18 spin-polarized electrons on Haldane's sphere at 2l = 38 with softened Coulomb repulsion

N = 18 spin-polarized electrons share the 39 orbitals of one Landau level on a sphere, a finite shell with l = 19. That is one flux quantum above the value 2l = 2 N + 1 of the anti-Pfaffian ν = 1/2 state. With n_m the number of pairs of angular momentum 2l − m (m odd), and Haldane's pseudopotentials V_m as coefficients,
H = 0.3168 n₁ + 0.2455 n₃ + 0.2079 n₅ + 0.1844 n₇ + 0.1682 n₉ + 0.1563 n₁₁ + 0.1473 n₁₃ + 0.1401 n₁₅ + 0.1344 n₁₇ + 0.1298 n₁₉ + 0.126 n₂₁ + 0.1229 n₂₃ + 0.1203 n₂₅ + 0.1182 n₂₇ + 0.1165 n₂₉ + 0.1152 n₃₁ + 0.1143 n₃₃ + 0.1136 n₃₅ + 0.1133 n₃₇.
These are the rounded values for 1/√(r² + 4) (in units of e²/εℓ) in the n = 0 Landau level, with r the chord in magnetic lengths ℓ and radius √19. There is no neutralizing background. Bound the ground-state energy E.

Bounds are rounded outwards (lower ones down, upper ones up), and the certificate's constant down. Gaps come from the printed numbers, and the shares of the excess are rounded to sum to 100%.

The 19 numbers n_m ≥ 0 sum to 153. Spread evenly over the pair states they give 26.990, the mean energy of all 6.2×10¹⁰ states. The occupations 011110000000001111111110000000001111100 of the L_z orbitals give E ≤ 26.239. An unrestricted determinant (1 s) gives E ≤ 26.160. Gaps to the best upper bound are given as shares of the 0.830 gained below that mean.

Minimizing ⟨H⟩ over mean n_m, under conditions that every state obeys, bounds E from below. The rank-k density multipole has the square G_k = 18 + 2 Σ R_k(m) n_m ≥ 0, where the 6j symbol in R_k(m) = 39(−1)^m{19 19 38−m; 19 19 k} makes it a polynomial in x = (38 − m)(39 − m)/760 − 1: R₁ = x, R₂ = (2280 x² + 3 x − 760)/1517.
With G₁ alone, the minimum 23.385 has n₁₁ ≈ 94.25 and n₁₃ ≈ 58.75, where R₁ ≈ −0.005, −0.145 and G₁ = 0. Dually, with rounded multipliers, every V_m ≥ 0.1566 + 0.0645 R₁, and Σ R_k n_m ≥ −9, so E ≥ 153·0.1566 − 9·0.0645 ≥ 23.379.
With G₁ and G₂ alone, the minimum 24.856 has n₇ ≈ 72.99, n₉ ≈ 42.48 and n₃₇ ≈ 37.53, where R₂ ≈ −0.360, −0.469, 0.992 and G₁ = G₂ = 0. Dually, again with rounded multipliers, every V_m ≥ 0.1688 + 0.0826 R₁ + 0.0270 R₂, so E ≥ 153·0.1688 − 9·0.1096 ≥ 24.840.
With G₁, …, G₃ alone, the minimum 25.553 has n₅ ≈ 73.71, n₇ ≈ 4.68, n₂₁ ≈ 63.47 and n₂₃ ≈ 11.14, where R₃ ≈ −0.447, −0.391, 0.366, 0.228 and G₁ = G₂ = G₃ = 0.
With G₁, …, G₄ alone, the minimum 25.787 has n₃ ≈ 21.80, n₅ ≈ 41.70, n₁₅ ≈ 12.89, n₁₇ ≈ 60.70 and n₃₇ ≈ 15.91, where R₄ ≈ −0.435, −0.262, 0.124, −0.094, 0.974 and G₁ = G₂ = G₃ = G₄ = 0.
Each row gives the bound, and the multipole that its minimum violates most, both from unrounded n_m.
conditions | E ≥ | gap | worst multipole | time
G_k, k ≤ 1 | 23.385 | 334% | G₂ = −132 | <1 ms
G_k, k ≤ 2 | 24.856 | 157% | G₃ = −131 | 1 ms
G_k, k ≤ 3 | 25.553 | 73% | G₄ = −81 | 2 ms
G_k, k ≤ 4 | 25.787 | 45% | G₅ = −60 | 3 ms
G_k, k ≤ 5 | 25.850 | 37% | G₁₆ = −28 | 4 ms
G_k, k ≤ 6 | 25.855 | 37% | G₁₉ = −17 | 5 ms
G_k, k ≤ 8 | 25.855 | 37% | G₁₉ = −17 | 5 ms
G_k, k ≤ 10 | 25.855 | 37% | G₁₉ = −17 | 7 ms
G_k, k ≤ 12 | 25.855 | 37% | G₁₉ = −17 | 10 ms
G_k, k ≤ 16 | 25.857 | 37% | G₂₈ = −8.6 | 30 ms
G_k, k ≤ 20 | 25.857 | 37% | G₂₈ = −14 | 60 ms
G_k, k ≤ 28 | 25.857 | 37% | all ≥ 0 | 0.2 s
Onsager's choice, subtracting the potential's own multipole expansion, gives 25.784 (gap 45%).

A rounded certificate for the full linear program subtracts
0.05305 G₁ + 0.02865 G₂ + 0.01399 G₃ + 0.00592 G₄ + 0.00203 G₅ + 0.00044 G₆ + 0.00002 G₁₃ + 0.00008 G₁₄ + 0.00011 G₁₅ + 0.00007 G₁₆ + 0.00001 G₁₇ + 0.00001 G₁₉ + 0.00002 G₂₈
from H, leaving the constant −1.879200 and pair energies ≥ 0.181275. So E ≥ 153·0.181275 − 1.879200 ≥ 25.855. The best trial state's excess of 0.305 over that sits, by unrounded values, in G₂ (24%), G₃ (21%), n₁ (16%), G₁ (16%), G₄ (14%) and G₅ (6%), with the other 3% in smaller terms. The unrounded certificate, which isn't printed, proves the stronger 25.857.

For cubic O, O†O + OO† has no three-body part, so it constrains the n_m too. Its positivity for O = a†a†a† (T1: 53 blocks up to 7×7, 0.2 s) gives 25.907 (gap 30%). Adding O = a†a†a (T2: 57 blocks up to 19×19, 0.5 s) gives 25.958 (gap 24%). In all, 25.958 ≤ E ≤ 26.160, with the lower bound from the run with T2, whose own certificate isn't printed.

The mean n_m for m ≤ 19 at each optimum, and the structure factor from all the unrounded n_m (uncertified):
m | x | spread evenly | linear program | + T1, T2 | best trial
1 | 0.85 | 15.49 | 0 | 4.60 | 8.10
3 | 0.66 | 14.66 | 34.45 | 23.61 | 19.00
5 | 0.48 | 13.83 | 13.97 | 15.41 | 16.05
7 | 0.31 | 13.01 | 0 | 10.19 | 10.75
9 | 0.14 | 12.18 | 8.13 | 10.53 | 10.39
11 | −0.01 | 11.36 | 21.60 | 12.20 | 12.21
13 | −0.14 | 10.53 | 17.23 | 12.59 | 12.90
15 | −0.27 | 9.70 | 8.93 | 11.38 | 11.53
17 | −0.39 | 8.88 | 3.70 | 9.25 | 9.06
19 | −0.50 | 8.05 | 5.42 | 7.37 | 6.98
G_k/18 for k = 1, …, 12, linear program: 0, 0, 0, 0, 0, 0, 2.72, 2.69, 1.73, 0.19, 0.78, 0.62.
+ T1, T2: 0.00, 0.02, 0.07, 0.19, 0.39, 0.82, 1.78, 1.36, 1.13, 0.88, 0.66, 0.51.
Best trial: 0.05, 0.14, 0.26, 0.38, 0.50, 0.66, 1.54, 1.00, 0.78, 0.75, 0.66, 0.61.

Adding ⟨H⟩ ≤ 26.16 and extremizing each quantity proves that every ground state has 4.16 ≤ ⟨n₁⟩ ≤ 13.38, 4.86 ≤ ⟨n₃⟩ ≤ 26.85, 1.55 ≤ ⟨G₇⟩ ≤ 47.43 and G₁ ≤ 3.80. As L(L + 1) = 380 G₁, its angular momentum is L ≤ 37, out of a possible 189.